Raising a 2-RDM bound without knowing the answer: 6 electrons in 5 orbitals of the anion C=C([O-])F with its H5–C1–C2–F dihedral at 100°

The anion C₂H₂FO⁻ (SMILES C=C([O-])F, with its heavy atoms numbered from the left), turned about its C1–C2 bond so that the dihedral H5–C1–C2–F is 100° (from 180°). Bond lengths in Å: C1–C2 1.34; C2–O 1.22. We keep 6 electrons in 5 atom-centred combinations of RHF/cc-pVDZ orbitals, and freeze the other 26. They are 1 = sp(C1→C2), 2 = sp(C2→C1), 3 = p(C2), 4 = p(O), 5 = p(C1).

H = Σ h_pq E_pq + ½ Σ (pq|rs)(E_pq E_rs − δ_qr E_ps), where E_pq = a_p†a_q + b_p†b_q, and a and b annihilate up and down electrons. Our bounds are for this finite model, defined by these rounded integrals, with h_pq = h_qp, (pq|rs) = (qp|rs) = (rs|pq) and all others zero. Repulsion integrals under 2 were replaced by their mean field. All energies are in millihartree.
h11 = −2296, h22 = −2482, h33 = −2143, h44 = −1925, h55 = −1996, h12 = −660, h13 = 8, h14 = −4, h15 = −21, h23 = 8, h24 = 3, h25 = −28, h34 = −144, h35 = −19, h45 = −2
(11|11) = 815, (11|22) = 558, (11|33) = 409, (11|44) = 252, (11|55) = 553, (22|22) = 879, (22|33) = 640, (22|44) = 340, (22|55) = 423, (33|33) = 632, (33|44) = 374, (33|55) = 340, (44|44) = 793, (44|55) = 227, (55|55) = 497
(12|12) = 16, (13|13) = 3, (15|15) = 61, (23|23) = 79, (24|24) = 2, (25|25) = 18, (34|34) = 7, (35|35) = 4
(11|12) = 22, (11|13) = −3, (11|14) = 2, (11|15) = 2, (11|23) = −2, (11|24) = 2, (11|34) = −12, (11|35) = 2, (11|45) = 2, (22|12) = 27, (22|23) = −2, (22|24) = 2, (22|34) = −18, (22|35) = −2, (22|45) = 4, (33|12) = 2, (33|13) = 2, (33|23) = 3, (33|34) = −6, (33|35) = −6, (33|45) = 3, (44|12) = −4, (44|13) = 3, (44|14) = −2, (44|15) = 7, (44|23) = −4, (44|24) = 2, (44|25) = 16, (44|34) = −8, (44|35) = −4, (55|12) = 6, (55|13) = −2, (55|15) = 4, (55|34) = −8, (55|35) = 2
(13|23) = 2, (14|23) = 2, (15|23) = 3, (15|25) = 13, (15|34) = 2, (23|24) = −8, (23|34) = −2, (23|35) = −2, (23|45) = 2, (25|34) = 3

We want a good lower bound on the energy E of the lowest singlet, and will compare with a trial state only at the end. The variational 2-RDM (two-electron reduced density matrix) lower bound, or bootstrap, is a semidefinite program. Its unknowns are the one- and two-body moments (expectation values), and it minimizes ⟨H⟩ under conditions that the true state meets. The moments that it finds, the minimizer, need not be those of any state. They can be taken real, and averaged over spin rotations. We start with the sum rules ⟨N⟩ = 6, ⟨E_pq N⟩ = 6⟨E_pq⟩ and ⟨S²⟩ = 0, and with ⟨O†O⟩ ≥ 0 for every O that removes two electrons (the P condition), adds two (Q) or moves one (G). At each step we try further conditions, going on to larger ones, up to a limit, if none gains much. We shortlist them by their results, and from that list keep the cheapest that gains at least two thirds as much as the best.

For orbital 1, say, α1 = a1†a1, β1 = b1†b1, α1′ = 1 − α1, n1 = E11, m1 = 2 − n1, q1 = n1 − 1, S1 is its spin, and z1 and s1 project on zero and single occupation. Numbers are computed in floating point unless they are called proved. Proved bounds are rounded outwards. Unproved energies and gains can be off by 1 in their last digit, as we round them so that they add up. Working uses the printed numbers, an expectation value given without working uses the unrounded moments, and a 0 may be a small number rounded.

Step 1. P, Q and G give −8263.887. We show a few of the moments, rounded, in units of 10⁻⁵.
moment | meaning | minimizer
q4 | excess electrons in p(O) | 41310
q3 | excess electrons in p(C2) | −38585
q2 | excess electrons in sp(C2→C1) | 8103
q3q4 | excess electrons in p(C2) times excess electrons in p(O) | −46493
q1q2 | excess electrons in sp(C1→C2) times excess electrons in sp(C2→C1) | −44595
q1q3 | excess electrons in sp(C1→C2) times excess electrons in p(C2) | 5156
S1·S2 | spin correlation of sp(C1→C2) and sp(C2→C1) | −41528
S3·S4 | spin correlation of p(C2) and p(O) | −38081
S1·S3 | spin correlation of sp(C1→C2) and p(C2) | −1393
E21 | an electron from sp(C1→C2) to sp(C2→C1) | 98835
E21E43 | electrons from sp(C1→C2) to sp(C2→C1) and from p(C2) to p(O) | 88087
E43 | an electron from p(C2) to p(O) | 86087

Erdahl's T2 condition is ⟨O†O + OO†⟩ ≥ 0 for any sum O of products of a creator followed by two annihilators. The three-body terms cancel. The negative eigenvalues of the whole T2 matrix, over spin orbitals, add up to −8817 in those units, with most weight on products of the orbitals 4†12 (6%), 3†12 (6%), 1†34 (4%) and 1†12 (4%).

To find the numbered tests, we scan thousands of simple inequalities at the minimizer, and pick a few that it breaks, favouring short ones with a large estimated gain.

(1) An odd number of electrons in p(C2) and p(O) leaves a net spin. With Y = q3 + q4 − 1 and T = S3 + S4 + 2 S5, Y + 2Tz is odd, so its square is at least 1, and averaging over rotations gives 3Y² + 4T² ≥ 3.
⟨Y²⟩ = ⟨3 − 2 q3 − 2 q4 − s3 − s4 + 2 q3q4⟩ = 300000 − 2(−38585) − 2(41310) − 52490 − 51745 + 2(−46493) = 97329
⟨T²⟩ = ⟨¾ s3 + ¾ s4 + 3 s5 + 2 S3·S4 + 4 S3·S5 + 4 S4·S5⟩ = ¾(52490) + ¾(51745) + 3(2605) + 2(−38081) + 4(−1264) + 4(−711) ≈ 1929
⟨3Y² + 4T² − 3⟩ = 3(97329) + 4(1929) − 300000 = −297, which is impossible.

T1 is like T2, but for products of three annihilators.
(2) This tests the amplitude for moving two electrons from p(C1) to sp(C1→C2) and sp(C2→C1) with the T1 operators u = a1b1a2, v = a1a2b2 and w = a1a5b5, writing (u,v) for ⟨u†v + vu†⟩.
(u,u) = ⟨α1β1α2 + α1′β1′α2′⟩ = ⟨½ − ½ s1 + ½ q1q2⟩ = 50000 − ½(55382) + ½(−44595) = 11.5
(v,v) = ⟨α1α2β2 + α1′α2′β2′⟩ = ⟨½ − ½ s2 + ½ q1q2⟩ = 50000 − ½(55382) + ½(−44595) = 11.5
(w,w) = ⟨α1α5β5 + α1′α5′β5′⟩ = ⟨½ + ½ q1 − ½ m5 + z5 − ½ q1m5⟩ = 50000 + ½(−8088) − ½(2740) + 68 − ½(300) = 44504
(u,v) = ⟨b2†b1 − b2†b1α1 − b2†b1α2⟩ = ⟨−½ E21n2 + ½ E21m1⟩ = −½(53953) + ½(53942) = −5.5
(u,w) = ⟨−a2†b1†b5a5⟩ = ⟨−½ E15E25⟩ = −½(2095) = −1047.5
(v,w) = ⟨a2†b2†b5a5⟩ = ⟨½ E25²⟩ = ½(−1753) = −876.5
For O = 20u + 17v + w, (O,O) = 400(11.5) + 289(11.5) + 44504 + 680(−5.5) + 40(−1047.5) + 34(−876.5) = −23013.5, which is impossible.

Braces limit O to some orbitals. Three sets in braces give the orbitals for each of O's three factors. Doublet or quartet limits O to that spin. We can ask that a few orbitals have a positive reduced density matrix, with only the electron numbers and spins that the other orbitals can complete. Its higher moments are new unknowns, shared with any other condition on those orbitals.
A condition's cost is its number of Lagrange multipliers: one for an equation or inequality, and r(r + 1)/2 for each spin block with r rows, which makes 1000 for P, Q and G. Its least eigenvalue is that of its matrix at the current minimizer, in the moments' units, with a row for each distinct product of operators. Its gain is the rise in the bound when we add it and solve again. A density matrix has a row for each allowed state. Higher moments are chosen to make the least eigenvalue as large as possible, even where kept conditions share them.
To search for good orbitals for a type of condition, we estimate the gains of many choices, solve with up to three of the most promising, and list the best. Other candidates may just take the orbitals of a numbered test. In all we solve with 11 conditions, and list 6.
condition | cost | least eigenvalue | gain
(2) with any coefficients | 6 | −36 | 0.108
doublet T2 on {3,4}†{1}{2} | 10 | −39 | 0.119
density matrix of {1,2} | 15 | 0.12 | 0.000
(1) for every choice of orbitals | 30 | – | 0.030
quartet T2 on {1,2,3} | 45 | −52 | 0.393
T2 on {3,4,5}†{2}{1,2} | 51 | −69 | 0.237
We keep quartet T2 on {1,2,3}, and the bound rises to −8263.494.

Step 2. The unit is now 10⁻⁴. From here on we mostly pick moments that have changed a lot, or that a test below depends on.
moment | meaning | last minimizer | minimizer
q1q2 | excess electrons in sp(C1→C2) times excess electrons in sp(C2→C1) | −4460 | −4477
q3q4 | excess electrons in p(C2) times excess electrons in p(O) | −4649 | −4663
S1·S2 | spin correlation of sp(C1→C2) and sp(C2→C1) | −4153 | −4131
S2·S5 | spin correlation of sp(C2→C1) and p(C1) | −7 | −12
E43 | an electron from p(C2) to p(O) | 8609 | 8613

The negative eigenvalues of T1 add up to −96, led by 123 (13%), 112 (11%), 122 (11%) and 234 (10%). Those of T2 add up to −594, led by 4†12 (7%), 2†34 (5%), 1†34 (4%) and 3†12 (4%).

(3) This tests the spins and occupations of sp(C1→C2), sp(C2→C1) and p(C2) with the T1 operators u = a1a2b3, v = a1b2a3 and w = b1a2a3.
(u,u) = ⟨α1α2β3 + α1′α2′β3′⟩ = ⟨¼ + ¼ q1q2 + ¼ q1q3 + ¼ q2q3 + ⅓ S1·S2 − ⅓ S1·S3 − ⅓ S2·S3⟩ = 2
(v,v) = ⟨α1β2α3 + α1′β2′α3′⟩ = ⟨¼ + ¼ q1q2 + ¼ q1q3 + ¼ q2q3 − ⅓ S1·S2 + ⅓ S1·S3 − ⅓ S2·S3⟩ = 2661
(w,w) = ⟨β1α2α3 + β1′α2′α3′⟩ = ⟨¼ + ¼ q1q2 + ¼ q1q3 + ¼ q2q3 − ⅓ S1·S2 − ⅓ S1·S3 + ⅓ S2·S3⟩ = 2851
(u,v) = ⟨−a2†b3†b2a3⟩ = ⟨⅔ S2·S3⟩ = 94
(u,w) = ⟨−a1†b3†b1a3⟩ = ⟨⅔ S1·S3⟩ = −95
(v,w) = ⟨−a1†b2†b1a2⟩ = ⟨⅔ S1·S2⟩ = −2754
For O = 19u − 10v − 9w, (O,O) = 361(2) + 100(2661) + 81(2851) − 380(94) − 342(−95) + 180(−2754) = −1197, which is impossible.

(4) An odd number of electrons in p(C2) and p(C1) leaves a net spin. With Y = q3 + 2 q4 − m5 and T = S3 + S5, Y + 2Tz is odd, so 3Y² + 4T² ≥ 3.
⟨Y²⟩ = ⟨5 + m5 − s3 − 4 s4 + 2 z5 + 4 q3q4 − 2 q3m5 − 4 q4m5⟩ = 50000 + 268 − 5239 − 4(5168) + 2(7) + 4(−4663) − 2(90) − 4(177) = 4831
⟨T²⟩ = ⟨¾ s3 + ¾ s5 + 2 S3·S5⟩ = ¾(5239) + ¾(255) + 2(−126) = 3868.5
⟨3Y² + 4T² − 3⟩ = 3(4831) + 4(3868.5) − 30000 = −33, which is impossible.

T2′ extends T2 by letting each of its two squares add its own single annihilators, on any of the same orbitals, to O.
We solve with 10 conditions, and list 8.
condition | cost | least eigenvalue | gain
(4) alone | 1 | – | 0.017
(3) with any coefficients | 6 | −2.2 | 0.054
doublet T2 on {3,4}†{1}{1,2} | 21 | −2.5 | 0.033
T1 on {2}{1,2}{3,4} | 24 | −6.3 | 0.255
(4) for every choice of orbitals | 30 | – | 0.017
density matrix of {1,2,3} | 91 | −0.84 | 0.689
T2 on {1,2,4}†{2}{1,3} | 99 | −3.2 | 0.089
T2′ on {3,4}†{1}{1,2} | 108 | −2.8 | 0.045
We keep the density matrix of {1,2,3}, and the bound rises to −8262.805.

Step 3. The unit is now 10⁻⁵.
moment | meaning | last minimizer | minimizer
q4 | excess electrons in p(O) | 41321 | 41364
q3q4 | excess electrons in p(C2) times excess electrons in p(O) | −46626 | −46678
S2·S3 | spin correlation of sp(C2→C1) and p(C2) | 1415 | 1117
S2·S4 | spin correlation of sp(C2→C1) and p(O) | −1348 | −1094
E21 | an electron from sp(C1→C2) to sp(C2→C1) | 98840 | 98867

The negative eigenvalues of T1 add up to −520, led by 334 (11%), 344 (11%), 122 (9%) and 134 (9%). Those of T2 add up to −2960, led by 1†34 (6%), 2†34 (6%), 4†12 (6%) and 3†12 (5%).

(5) X = q3 + q4, the electrons in p(C2) and p(O) less 2, takes integer values, so X² ≥ X.
⟨X⟩ = ⟨q3 + q4⟩ = −38709 + 41364 = 2655
⟨X²⟩ = ⟨2 − s3 − s4 + 2 q3q4⟩ = 200000 − 52419 − 51606 + 2(−46678) = 2619
⟨½X(X − 1)⟩ = ½(2619) − ½(2655) = −18, which is impossible.

We solve with 33 conditions, and list 12. From a long list like this one we also drop some at random, but never the best of all.
condition | cost | least eigenvalue | gain
(5) alone | 1 | – | 0.007
density matrix of {3,4} | 15 | −2.3 | 0.007
T1 on {2,3}{1,2,4}{2,3,4} | 146 | −45 | 0.093
T2 on {1,2,4}†{4}{1,2,3} | 216 | −25 | 0.039
T2′ on {1,2,4}†{3,4}{3,4} | 216 | −16 | 0.003
T1 on {1,2,3,4} | 220 | −50 | 0.111
T2 on {1,2,4}†{1,4}{2,3} | 378 | −36 | 0.073
density matrix of {1,2,3,4} | 475 | −5.7 | 0.319
T1 on {2,4}{1,3,4}{1,2,3,5} | 480 | −53 | 0.187
all of T1 | 875 | −61 | 0.271
T2 on {1,2,3,4,5}†{1,4}{2,3} | 1030 | −53 | 0.141
T2′ on {1,4}†{1,4,5}{2,3,4} | 1126 | −49 | 0.151
We keep the density matrix of {1,2,3,4}, and the bound rises to −8262.486.

Step 4. The unit is now 10⁻⁴.
moment | meaning | last minimizer | minimizer
S1·S3 | spin correlation of sp(C1→C2) and p(C2) | −118 | −94
S2·S3 | spin correlation of sp(C2→C1) and p(C2) | 112 | 90
S2·S4 | spin correlation of sp(C2→C1) and p(O) | −109 | −88
E21 | an electron from sp(C1→C2) to sp(C2→C1) | 9887 | 9891
E43 | an electron from p(C2) to p(O) | 8619 | 8620

The negative eigenvalues of T1 add up to −4, led by 335 (9%), 115 (8%), 125 (8%) and 112 (8%). Those of T2 add up to −43, led by 2†15 (4%), 5†15 (4%), 5†34 (4%) and 1†34 (3%).

We solve with 11 conditions, and list 8.
condition | cost | least eigenvalue | gain
density matrices of {1,2,5}, {1,3,5}, {1,4,5} and {2,3,5} | 364 | −0.01 | 0.012
density matrix of {1,2,3,5} | 475 | −0.07 | 0.022
quartet T2 on {1,2,3,5}†{1,3,4,5}{2,3,4,5} | 820 | −0.59 | 0.014
all of T1 | 875 | −0.84 | 0.014
T2 on {1,2,5}†{1,2,3}{1,4,5} | 1626 | −0.33 | 0.007
T2′ on {1,2,3,4,5}†{1,2,4}{1,2,3,4} | 4120 | −1.1 | 0.017
doublet T2 on {1,3,4,5}†{1,2,3,4}{1,3,4,5} | 4278 | −0.70 | 0.010
all of T2′ | 10455 | −2.8 | 0.025
We keep the density matrix of {1,2,3,5}, and the bound rises to −8262.464.

We stop here, as the conditions' gains have become small next to their total so far.

How much is still missing? The bound has risen by 1.423, while the sum of T2's negative eigenvalues, in units of 10⁻⁴, has gone from −882 to −14. But that sum can't see what T2 itself misses, so a small one doesn't mean a small gap. To know, we need an upper bound.
A configuration lists the number of electrons in each orbital. The upper bound comes from a trial state, here the lowest singlet eigenvector, at −8262.461. Its main configurations, with their weights rounded down, are 11112 28.0%, 11022 23.6%, 02112 12.9%, 02022 12.2%, 20112 9.7%, 20022 7.3%. So the gap was 1.426 and is now 0.003, with over 99% of it closed.

These four additions cost 1086. Leaving out each addition in turn would lose 0.000, 0.000, 0.058 and 0.022. So the density matrix of {1,2,3}, for one, could now be dropped. For comparison, P, Q and G would leave 0.122 with all of T1 at a cost of 875, or 0.001 with all of T2′ at a cost of 10455.

For the conditions that we kept, the Lagrange multipliers write H as a constant plus terms with nonnegative expectation values (a sum-of-squares certificate, too long to print). Rounding them and the trial state, checking in exact arithmetic and rounding the result outwards proves −8262.464 ≤ E ≤ −8262.461.
Evaluating the certificate in the trial state shows where the remaining gap is, rounded so as to add up: 0.001 in P, 0.001 in Q and 0.001 in G. The other conditions have under 0.001 each.